Bounds on the magnetization curve of the spin-1/2 Heisenberg antiferromagnet on a modulated square lattice, J = (1, 1/4, 1/3, 1/4)

Spins 1/2 sit on an infinite square lattice with a periodic pattern of couplings. Its 2D cell has four sites (A1 to A4), and A2(−1,0) is A2 shifted by (−1,0) cells. Each cell's eight bonds form four symmetry classes:
class 1, J₁ = 1: A1–A2, A3–A4 (making dimers)
class 2, J₂ = 1/4: A1–A2(−1,0), A3–A4(1,0) (making dimers)
class 3, J₃ = 1/3: A1–A3(−1,−1), A2–A4(0,−1) (making dimers)
class 4, J₄ = 1/4: A1–A4, A2–A3 (making dimers)
H = Σ J Sᵢ·Sⱼ − h Σ Sᶻᵢ counts each bond once, with ħ = 1. Bound the ground-state energy per site e at every h ≥ 0, and the field h* at which all spins become polarized.

Decimal bounds and ranges are rounded outwards (lower ends down, upper ends up). Gaps come from the rounded bounds.

Let c₁, c₂, c₃, c₄ be the mean of ⟨S·S⟩ over each class, and m that of ⟨Sᶻ⟩. Then e = (1/2)c₁ + (1/8)c₂ + (1/6)c₃ + (1/8)c₄ − hm. A piece with total spin T has Tᶻ ≤ T, so any rising line under its levels, plotted against T, is an operator inequality in Tᶻ. Averaged over the piece's symmetry copies, it holds for these means in any state. S₁, S₂, … are a piece's spins as listed, and a sum of spins shares its letter with its quantum number.

The bond A1–A2 has levels −3/4, 1/4 at T = 0, 1, so c₁ ≥ max[−3/4, 2m − 3/4].
The bond A1–A2(−1,0) likewise gives c₂ ≥ max[−3/4, 2m − 3/4].
The bond A1–A3(−1,−1) likewise gives c₃ ≥ max[−3/4, 2m − 3/4].
The bond A1–A4 likewise gives c₄ ≥ max[−3/4, 2m − 3/4].
(a) On the four-arm star {A1, A2, A4, A2(−1,0), A3(−1,−1)}, K = S₂+S₃+S₄+S₅ and T = S₁+K give S₁·K = (1/2)T(T+1) − (1/2)K(K+1) − 3/8. Its lowest level for each T is −1, −3/2, 1 at T = 1/2, 3/2, 5/2, and Tᶻ averages to 5m. So
  c₁ + c₂ + c₃ + c₄ ≥ max[−3/2, (25/2)m − 21/4].
(b) On the two-arm star {A1, A2, A3(−1,−1)}, K = S₂+S₃ and T = S₁+K give S₁·K = (1/2)T(T+1) − (1/2)K(K+1) − 3/8. Its lowest level for each T is −1, 1/2 at T = 1/2, 3/2, and Tᶻ averages to 3m. So
  c₁ + c₃ ≥ max[−1, (9/2)m − 7/4].
(c) On the square {A1, A4(0,−1), A2, A3(−1,−1)} (opposite corners first), K = S₁+S₂, L = S₃+S₄ and T = K+L give K·L = (1/2)T(T+1) − (1/2)L(L+1) − (1/2)K(K+1). Its lowest level for each T is −2, −1, 1 at T = 0, 1, 2, and Tᶻ averages to 4m. So
  c₁ + c₂ + 2c₃ ≥ max[−2, 4m − 2, 8m − 3].

Minimizing e under these, with c₁ ≤ 1/4, c₂ ≤ 1/4, c₃ ≤ 1/4, c₄ ≤ 1/4 and |m| ≤ 1/2, gives a broken line:
h | optimal c₁, c₂, c₃, c₄ | optimal m | e ≥
0 to 2/3 | −3/4, 1/4, −1/4, −3/4 | 0 | −23/48
2/3 to 1 | −1/2, 0, −1/2, −1/2 | 1/8 | −19/48 − (1/8)h
1 to 3/2 | −5/12, −5/12, −1/4, −5/12 | 1/6 | −17/48 − (1/6)h
3/2 to 11/6 | −1/4, −1/4, −1/4, −1/4 | 1/4 | −11/48 − (1/4)h
above 11/6 | 1/4, 1/4, 1/4, 1/4 | 1/2 | 11/48 − (1/2)h
As e is concave in h, and its slope is at least −1/2, only the corners need proof, each by a positive combination of the inequalities:
  h = 0: e = (1/3)c₁ + (1/8)(c₁ + c₂ + c₃ + c₄) + (1/24)(c₁ + c₃) ≥ −1/4 − 3/16 − 1/24 = −23/48
  h = 2/3: e = (1/3)(c₁ − 2m) + (1/8)(c₁ + c₂ + c₃ + c₄) + (1/24)(c₁ + c₃) ≥ −1/4 − 3/16 − 1/24 = −23/48
  h = 1: e = (3/8)(c₁ − 2m) + (1/24)(c₄ − 2m) + (1/12)(c₁ + c₂ + c₃ + c₄) + (1/24)(c₁ + c₂ + 2c₃ − 4m) ≥ −9/32 − 1/32 − 1/8 − 1/12 = −25/48
  h = 3/2: e = (5/12)(c₁ − 2m) + (1/24)(c₂ − 2m) + (1/8)(c₄ − 2m) + (1/12)(c₁ + c₂ + 2c₃ − 4m) ≥ −5/16 − 1/32 − 3/32 − 1/6 = −29/48
  h = 11/6: e = (1/2)(c₁ − 2m) + (1/8)(c₂ − 2m) + (1/6)(c₃ − 2m) + (1/8)(c₄ − 2m) ≥ −3/8 − 3/32 − 1/8 − 3/32 = −11/16

Trial states give upper bounds. In the cone state the spins have azimuth 0° at A1, 180° at A2, 0° at A3, 180° at A4, advancing by 0° and 180° per cell along the axes, and one polar angle θ. So e ≤ −(11/48) sin²θ + (11/48) cos²θ − (1/2)h cos θ, which is least at cos θ = (6/11)h, up to 1.
State 1 has each class-1 bond at its lowest level with T = Tᶻ = 0: c₁ = −3/4, c₂ = 0, c₃ = 0, c₄ = 0 and m = 0, so e ≤ −3/8.
State 2 has all spins up: c₁ = 1/4, c₂ = 1/4, c₃ = 1/4, c₄ = 1/4 and m = 1/2, so e ≤ 11/48 − (1/2)h.

The pieces are added one at a time below. Gaps are relative to 0.375, the size of the trial energy at h = 0. The last column is what the inequalities allow once e is at most the trial energy, before that is rounded.
h | e ≥ from bonds | with (a) | with (b) | with (c) | e ≤ | gap | m over its saturated value
0 | −0.688 | −0.500 | −0.480 | −0.480 | −0.375 (state 1) | 28% | ≤ 0.30
0.5 | −0.688 | −0.500 | −0.480 | −0.480 | −0.375 (state 1) | 28% | ≤ 0.46
1 | −0.688 | −0.532 | −0.532 | −0.521 | −0.375 (state 1) | 39% | ≤ 0.75
1.5 | −0.688 | −0.625 | −0.625 | −0.605 | −0.535 (cone) | 19% | 0.13 to 0.91

Above h = 11/6 the lower bound equals the polarized state's energy, so h* ≤ 11/6 < 1.834. The cone is lower than that state up to h = 11/6. So h* = 11/6 exactly.